Free energy of the Ising antiferromagnet in a field on the honeycomb lattice

The infinite honeycomb lattice has sites A and B in each cell (x,y). The bonds are A–B, A–B(−1,0), A–B(0,−1) and their translates, where a bare letter means cell 0. Each site has a spin + or −, and δᵢⱼ is 1 for equal spins and 0 otherwise, while uᵢ is 1 for + and 0 for −. The Boltzmann weight has a factor (1/2)^δᵢⱼ for each bond and 2^uᵢ for each site. Up to a shift of the energy's zero, that is H = −ΣJσᵢσⱼ − hΣσᵢ with βJ = −0.347 and βh = 0.347. Z sums these weights on a box of N sites with free boundaries. Bound p = lim (ln Z)/N, which is −βf per site.

Bounds are rounded outwards (lower ones down, upper ones up). Gaps and percentages come from the printed numbers, unless stated otherwise.

Give the states +, − independent probabilities (2/3, 1/3) on A; (1/2, 1/2) on B. By Gibbs–Bogoliubov, p is at least any state's entropy plus its mean log weight, here 0.66483 + (3/4) ln(1/2) + (7/12) ln 2, so p ≥ 0.5493.

Order the sites by y, then x, then letter, and write the weight as a product of one factor W per site, which depends on that site and on a few earlier ones, its shield. Summing over the last site turns its W into a number R(shield), and so on backwards, so each site multiplies Z by between min R and max R. Moving a positive factor from some sites in one W to their translates in another leaves p unchanged, and can make R more even. Each site is numbered 0, and its shield 1, 2, … is the first k of its list, but always includes those before the semicolon, with which it interacts.
A: B(−1,0), B(0,−1); B(1,−1), B(2,−1), B(3,−1), B(−2,0), B(4,−1), B(−3,0), B(5,−1), B(−4,0)
B: A; B(1,−1), B(−1,0), B(2,−1), B(3,−1), B(−2,0), B(4,−1), B(−3,0), B(5,−1), B(−4,0)

With nothing moved, only the sites that interact with site 0 matter.
A: W = (1/2)^(−u₀ + δ₀₁ + δ₀₂), so R(++) = R(+−) = R(−+) = 1/2 + 1 = 3/2, R(−−) = 2 + 1/4 = 9/4.
B: W = (1/2)^(−u₀ + δ₀₁), so R(+) = 2, R(−) = 2 + 1/2 = 5/2.
Hence 3/2 × 2 ≤ e^(2p) ≤ 9/4 × 5/2, and 0.549 ≤ p ≤ 0.864.

At k = 1, move factors from 1 of A to 0 of B; 2 of A to 0 of B and 1 of B to 0 of A.
A: W = (1/2)^(−u₀ + δ₀₁ + δ₀₂) · (13/11)^(u₁ + u₂) · (8/9)^u₀, so R(++) = 0.62075 + 1.39669 ≈ 2.017, R(+−) = R(−+) = 1.0505 + 0.5909 ≈ 1.641, R(−−) = 1.778 + 0.250 = 2.028.
B: W = (1/2)^(−u₀ + δ₀₁) · (11/13)^(2u₀) · (9/8)^u₁, so R(+) = 1089/1352 + 9/8 = 1305/676, R(−) = 242/169 + 1/2 = 653/338.
Hence, rounding outwards, 1.641 × 1305/676 ≤ e^(2p) ≤ 2.028 × 653/338, and 0.576 ≤ p ≤ 0.683.

At k = 2, move factors from 1,2 of A to 0,2 of B; 1 of A to 0 of B; 2 of A to 0 of B; 1 of B to 0 of A and 2 of B to 0 of B.
A: W = (1/2)^(−u₀ + δ₀₁ + δ₀₂) · (13/16)^δ₁₂ · (13/11)^(u₁ + u₂) · (22/25)^u₀, so R(++) = 0.499 + 1.135 = 1.634, R(+−) = R(−+) = 1.040 + 0.591 = 1.631, R(−−) = 1.430 + 0.203 = 1.633.
B: W = (1/2)^(−u₀ + δ₀₁) · (16/13)^δ₀₂ · (11/13)^(2u₀) · (25/22)^u₁ · (27/26)^(u₀ − u₂), so R(++) = 1.0014 + 1.0943 ≈ 2.096, R(+−) = 0.845 + 1.399 = 2.244, R(−+) = 1.7624 + 0.4815 ≈ 2.244, R(−−) = 1.487 + 0.615 = 2.102.
Hence, rounding outwards, 1.630 × 2.095 ≤ e^(2p) ≤ 1.635 × 2.244, and 0.614 ≤ p ≤ 0.650.

At k = 3, move factors from 1,2 of A to 0,2 of B; 1,2 of B to 0,3 of A; 1 of A to 0 of B; 2 of A to 0 of B; 1 of B to 0 of A and 2 of B to 0 of B.
A: W = (1/2)^(−u₀ + δ₀₁ + δ₀₂) · (19/23)^δ₁₂ · (16/17)^δ₀₃ · (19/16)^(u₁ + u₂) · (15/17)^u₀, so R(+++) = 0.484 + 1.165 = 1.649, R(++−) = 0.514 + 1.096 = 1.610, R(+−+) = R(−++) = 0.986 + 0.594 = 1.580, R(+−−) = R(−+−) = 1.048 + 0.559 = 1.607, R(−−+) = 1.372 + 0.207 = 1.579, R(−−−) = 1.458 + 0.194 = 1.652.
B: W = (1/2)^(−u₀ + δ₀₁) · (23/19)^δ₀₂ · (17/16)^δ₁₂ · (16/19)^(2u₀) · (17/15)^u₁ · (31/30)^(u₀ − u₂), so R(+++) = R(++−) = 1.034 + 1.165 = 2.199, R(+−+) = R(+−−) = 0.830 + 1.372 = 2.202, R(−++) = R(−+−) = 1.717 + 0.484 = 2.201, R(−−+) = R(−−−) = 1.557 + 0.643 = 2.200.
Hence, rounding outwards, 1.578 × 2.199 ≤ e^(2p) ≤ 1.653 × 2.203, and 0.622 ≤ p ≤ 0.647.

Next, arbitrary moved factors are optimized for each side separately, the lower one by a local search. The upper bound is then the Markov entropy decomposition, which replaces the entropy per site by that of a site given its shield. Gaps are relative to Δ = p − 0.5199, the gain over uniformly random states, which is 0.113 at the midpoint of the best bounds.
k | shield states | p ≥ | p ≤ | gap/Δ | time
1 | 6 | 0.601 | 0.682 | 72% | 0.3 s
2 | 8 | 0.617 | 0.645 | 25% | 0.3 s
3 | 16 | 0.6288 | 0.6381 | 8.2% | 0.2 s
4 | 32 | 0.6321 | 0.6335 | 1.2% | 0.3 s
6 | 128 | 0.63276 | 0.63292 | 0.14% | 0.4 s
8 | 512 | 0.632830 | 0.632852 | 0.019% | 0.6 s
10 | 2,048 | 0.6328396 | 0.6328426 | 0.0027% | 13 s

Adding B(2,−1) for A and B(2,−1) for B at k = 4 divides the gap by 6.6, while adding B(1,−1) for B at k = 2 removes 65% of it. The Bethe approximation, 0.63228, lies 0.50% of Δ below the best lower bound. At k = 8, the upper bound is 0.864 with nothing moved, 0.6811 with one-site factors, 0.633641 with pairs, 0.632856 with triples and 0.632852 with four-site factors, as with all factors. Leaving one site that doesn't interact with site 0 out of a k = 8 shield raises the unrounded upper bound by these shares of Δ: for A, B(1,−1) 9.5%, B(2,−1) 1.0%, B(3,−1) 0.12%, B(−2,0) 0.11%, B(4,−1) 0.0085%, B(−3,0) 0.010%; for B, B(1,−1) 39%, B(−1,0) 2.0%, B(2,−1) 3.7%, B(3,−1) 0.51%, B(−2,0) 0.48%, B(4,−1) 0.058%, B(−3,0) 0.044%.

The local distribution that attains the k = 10 upper bound has, uncertified, ⟨δᵢⱼ⟩ = 0.349 and ⟨uᵢ⟩ = 0.569, against 0.500 and 0.583 in the product state. With the weight 2^(uᵢ) changed to w^(uᵢ), w = 400/201 gives p ≤ 0.6300046 and w = 201/100 gives p ≤ 0.6356831. As p is convex in ln w, with slope ⟨uᵢ⟩, chords to p ≥ 0.6328396 prove 0.5684 ≤ ⟨uᵢ⟩ ≤ 0.5702, averaged over sites.